Two-electron density-matrix bounds for bromine trifluoride (BrF₃) with Br–F2 at 3.1 Å, (4e, 4o)

The model geometry is planar C2v, with these bond lengths in Å: Br–F1 1.75; Br–F2, Br–F3 1.81. Angle: F1–Br–F2 86°. From there Br–F2 is set to 3.1 Å, the pieces moving rigidly. H is the Coulomb Hamiltonian of 4 electrons in the 4 natural orbitals of a ¹A′ CASSCF/cc-pVDZ solution, with 29 inner orbitals (21 a′, 8 a″) kept full. This finite model is defined by its integrals in double precision, and its lower bounds say nothing about the continuum.

Orbitals (Cs labels; main atomic weights):
1 (a′): σ(Br–F1); F1 2p 66%, Br 4p 30%
2 (a′): mixed; F2 2p 55%, Br 4p 30%
3 (a′): σ*(Br–F2, Br–F3); F2 2p 45%, Br 4p 38%
4 (a′): σ*(Br–F1); Br 4p 49%, F1 2p 25%, non-valence 11%

The determinant Φ with occupations |2200⟩ lies at −2870.2290 hartree. E is H's lowest singlet eigenvalue, in millihartree (mEh) from there, and −E will be called the correlation energy. How closely does each positivity condition bound E, and what does it forbid?

Energy bounds are rounded outwards (lower ones down, upper ones up). The gaps and percentages that follow come from the printed numbers, and are rounded up where marked ≤ and down where marked ≥.

⟨H⟩ is linear in the one- and two-electron density matrices (the moments), so its minimum under conditions that every state obeys is a lower bound, here certified in interval arithmetic. The minimizing moments are called the optimum. With annihilators a, occupations n = a†a and their total N, ⟨B†B⟩ ≥ 0 for any linear combination B of monomials aa (D), a†a† (Q) or a†a (G). For aaa (T1) or a†aa (T2), the three-electron terms cancel in ⟨B†B + BB†⟩ ≥ 0. The moments are spin-invariant, and obey the sum rules ⟨X(N − 4)⟩ = ⟨XS_z⟩ = 0 for X = 1 or a†a. So the 4 electrons form 3 singlet and 3 triplet pairs, as do the 4 holes. The 86 distinct moments fill blocks of these sizes.
operators | A′
D, Q, spin 0 | 10
D, Q, spin 1 | 6
G, spin 0 | 16
G, spin 1 | 16
T1, spin 1/2 | 20
T1, spin 3/2 | 4
T2, spin 1/2 | 64
T2, spin 3/2 | 24

H couples Φ by V = 253 mEh to a function with occupations |2020⟩ that lies Δ = 147 above it, so those two alone reach about Δ/2 − √(V² + Δ²/4) = −190. Full CI (20 ¹A′ functions) gives a state Ψ with the leading weights |2200⟩ 0.624, |2020⟩ 0.350, |0202⟩ 0.013, |0022⟩ 0.0073, |0211⟩ 0.0025, |1102⟩ 0.0014 and occupations 1.949, 1.281, 0.720, 0.050. Ψ proves E ≤ −223.6772 and is numerically exact, so a lower bound's gap to that is its own slack. Among cheaper upper bounds, CISD (15 functions) gives −209.5 and CISDT (19 functions) gives −212.3.

In the ladder, Pauli caps each spin orbital at one electron. An eigenvalue is the least value of a condition's mean square over B with coefficients of norm 1, and the last column has those below −10⁻⁵ of the next two conditions, at each optimum.
conditions | E ≥ | gap | gap over −E | seconds | eigenvalues
D | −1200 | 976.3228 | 436% | 0.01 | Q −1.0, G −2.0
D+Pauli | −1200 | 976.3228 | 436% | 0.01 | Q −1.0, G −2.0
DQ | −255.0 | 31.3228 | 14% | 0.01 | G −0.32, T1 −0.18
DG | −225.047 | 1.3698 | 0.61% | 0.01 | Q −0.050, T1 −0.052
DQG | −223.993 | 0.3158 | 0.14% | 0.02 | T1 −0.0035, T2 −0.0053
DQG+T1 | −223.6865 | 0.0093 | 0.0042% | 0.02 | T2 −0.00010
DQG+T2 | −223.6773 | 0.0001 | ≤ 0.000045% | 0.06 | –
DQG+T1+T2 | −223.6773 | 0.0001 | ≤ 0.000045% | 0.06 | –

The D+Pauli optimum violates Q, for example on orbital 1 [σ(Br–F1)]. For B = a†₁↑a†₁↓, B†B = (1−n₁↑)(1−n₁↓) = 1 − n₁↑ − n₁↓ + n₁↑n₁↓ has the mean 0.024 in Ψ, but −0.896 in that optimum. In all, Q closes 97% of the D+Pauli gap. Imposing this inequality alone gives E ≥ −846, or 37% of the gain from Q.

The DQ optimum violates G, for example on orbitals 1 [σ(Br–F1)], 2 [mixed], 3 [σ*(Br–F2, Br–F3)] and 4 [σ*(Br–F1)]. Take B₁ = a†₃↑a₂↑, B₂ = a†₂↓a₃↓ and B₃ = a†₁↑a₄↑.
rounded mean of | Ψ | DQ
B₁†B₁ = n₂↑(1−n₃↑) = n₂↑ − n₂↑n₃↑ | 0.639 | 0.644
B₂†B₂ = (1−n₂↓)n₃↓ = n₃↓ − n₂↓n₃↓ | 0.358 | 0.355
B₃†B₃ = (1−n₁↑)n₄↑ = n₄↑ − n₁↑n₄↑ | 0.023 | 0.043
B₁†B₂ = a†₂↑a₃↑a†₂↓a₃↓ = a†₂↑a†₂↓a₃↓a₃↑ | −0.477 | −0.488
B₁†B₃ = a†₂↑a₃↑a†₁↑a₄↑ = −a†₁↑a†₂↑a₄↑a₃↑ | 0.005 | 0.132
B₂†B₃ = a†₃↓a₂↓a†₁↑a₄↑ = −a†₁↑a†₃↓a₄↑a₂↓ | −0.004 | 0.054
For B = B₁ + B₂ − B₃, the last column gives ⟨B†B⟩ = 0.644 + 0.355 + 0.043 − 2×0.488 − 2×0.132 − 2×0.054 = −0.306, against 0.064 in Ψ. In all, G closes 99% of the DQ gap. Imposing this 3×3 block alone gives E ≥ −236.75, or 59% of the gain from G.

The DG optimum violates Q, for example on orbitals 1 [σ(Br–F1)], 2 [mixed] and 3 [σ*(Br–F2, Br–F3)]. Take B₁ = a†₃↑a†₃↓, B₂ = a†₂↑a†₂↓ and B₃ = a†₁↑a†₁↓.
rounded mean of | Ψ | DG
B₁†B₁ = (1−n₃↑)(1−n₃↓) = 1 − n₃↑ − n₃↓ + n₃↑n₃↓ | 0.638 | 0.637
B₂†B₂ = (1−n₂↑)(1−n₂↓) = 1 − n₂↑ − n₂↓ + n₂↑n₂↓ | 0.358 | 0.357
B₃†B₃ = (1−n₁↑)(1−n₁↓) = 1 − n₁↑ − n₁↓ + n₁↑n₁↓ | 0.024 | 0.024
B₁†B₂ = a₃↓a₃↑a†₂↑a†₂↓ = a†₂↑a†₂↓a₃↓a₃↑ | −0.477 | −0.474
B₁†B₃ = a₃↓a₃↑a†₁↑a†₁↓ = a†₁↑a†₁↓a₃↓a₃↑ | −0.005 | −0.032
B₂†B₃ = a₂↓a₂↑a†₁↑a†₁↓ = a†₁↑a†₁↓a₂↓a₂↑ | 0.003 | −0.039
For B = B₁ + B₂ + B₃, the last column gives ⟨B†B⟩ = 0.637 + 0.357 + 0.024 − 2×0.474 − 2×0.032 − 2×0.039 = −0.072, against 0.062 in Ψ. In all, Q closes 77% of the DG gap. Imposing this 3×3 block alone gives E ≥ −224.989, or 5.5% of the gain from Q. All of Q on these 3 orbitals gives E ≥ −224.286, or 72% of that gain.

The DQG optimum violates T1, for example on orbitals 1 [σ(Br–F1)], 2 [mixed], 3 [σ*(Br–F2, Br–F3)] and 4 [σ*(Br–F1)]. Take B₁ = a₄↓a₃↑a₁↑ and B₂ = a₄↓a₂↑a₁↑ (braces are anticommutators).
rounded mean of | Ψ | DQG
{B₁†, B₁} = n₁↑n₃↑n₄↓ + (1−n₁↑)(1−n₃↑)(1−n₄↓) = 1 − n₁↑ − n₃↑ − n₄↓ + n₁↑n₃↑ + n₁↑n₄↓ + n₃↑n₄↓ | 0.0013 | 0.0014
{B₂†, B₂} = n₁↑n₂↑n₄↓ + (1−n₁↑)(1−n₂↑)(1−n₄↓) | 0.0005 | 0.0001
{B₁†, B₂} = [n₁↑n₄↓ − (1−n₁↑)(1−n₄↓)]a†₃↑a₂↑ = −(1 − n₁↑ − n₄↓)a†₃↑a₂↑ | −0.0008 | −0.0021
In the last column the cross term's size exceeds the Cauchy–Schwarz limit √(0.0014×0.0001) = 0.0004. For B = B₁ + B₂, ⟨B†B + BB†⟩ = 0.0014 + 0.0001 − 2×0.0021 = −0.0027, against 0.0002 in Ψ. In all, T1 closes 97% of the DQG gap. Imposing this 2×2 block alone gives E ≥ −223.969, or 7.8% of the gain from T1.

T2 closes 99.97% of the DQG gap. Its eigenvalue −0.0053 at that optimum belongs to B = 0.46 a†₄↓a₄↑a₂↓ + 0.44 a†₄↓a₄↑a₃↓ − 0.25 n₄↓a₃↑ − 0.25 n₄↓a₂↑ − 0.22 a†₃↓a₄↑a₂↓ + …

T2 closes 99% of the DQG+T1 gap. Its eigenvalue −0.00010 at that optimum belongs to B = 0.41 a†₂↓a₃↓a₃↑ − 0.32 n₃↑a₂↑ − 0.28 n₃↓a₂↑ + 0.25 n₂↓a₂↑ − 0.25 a†₄↓a₃↓a₂↑ + …

The optima's moments, here and above, are uncertified. In this selection, n with no arrow counts both spins.
rounded mean of | Ψ | DQG+T1+T2 | DQG+T1 | DQG | DQ
n₁ | 1.949 | 1.949 | 1.949 | 1.949 | 1.915
n₂ | 1.281 | 1.281 | 1.281 | 1.283 | 1.288
n₃ | 0.720 | 0.720 | 0.720 | 0.718 | 0.711
n₄ | 0.050 | 0.050 | 0.050 | 0.051 | 0.087
a†₃↑a†₃↓a₂↓a₂↑ | −0.477 | −0.477 | −0.477 | −0.476 | −0.488
a†₄↑a†₄↓a₁↓a₁↑ | −0.141 | −0.141 | −0.141 | −0.141 | −0.206
a†₃↑a†₃↓a₁↓a₁↑ | −0.005 | −0.005 | −0.005 | −0.009 | −0.012

So −223.6773 ≤ E ≤ −223.6772. CISD provably holds at least 209.5/223.993 ≥ 93.5% of the correlation energy by DQG, and 209.5/223.6773 ≥ 93.6% by DQG+T1+T2.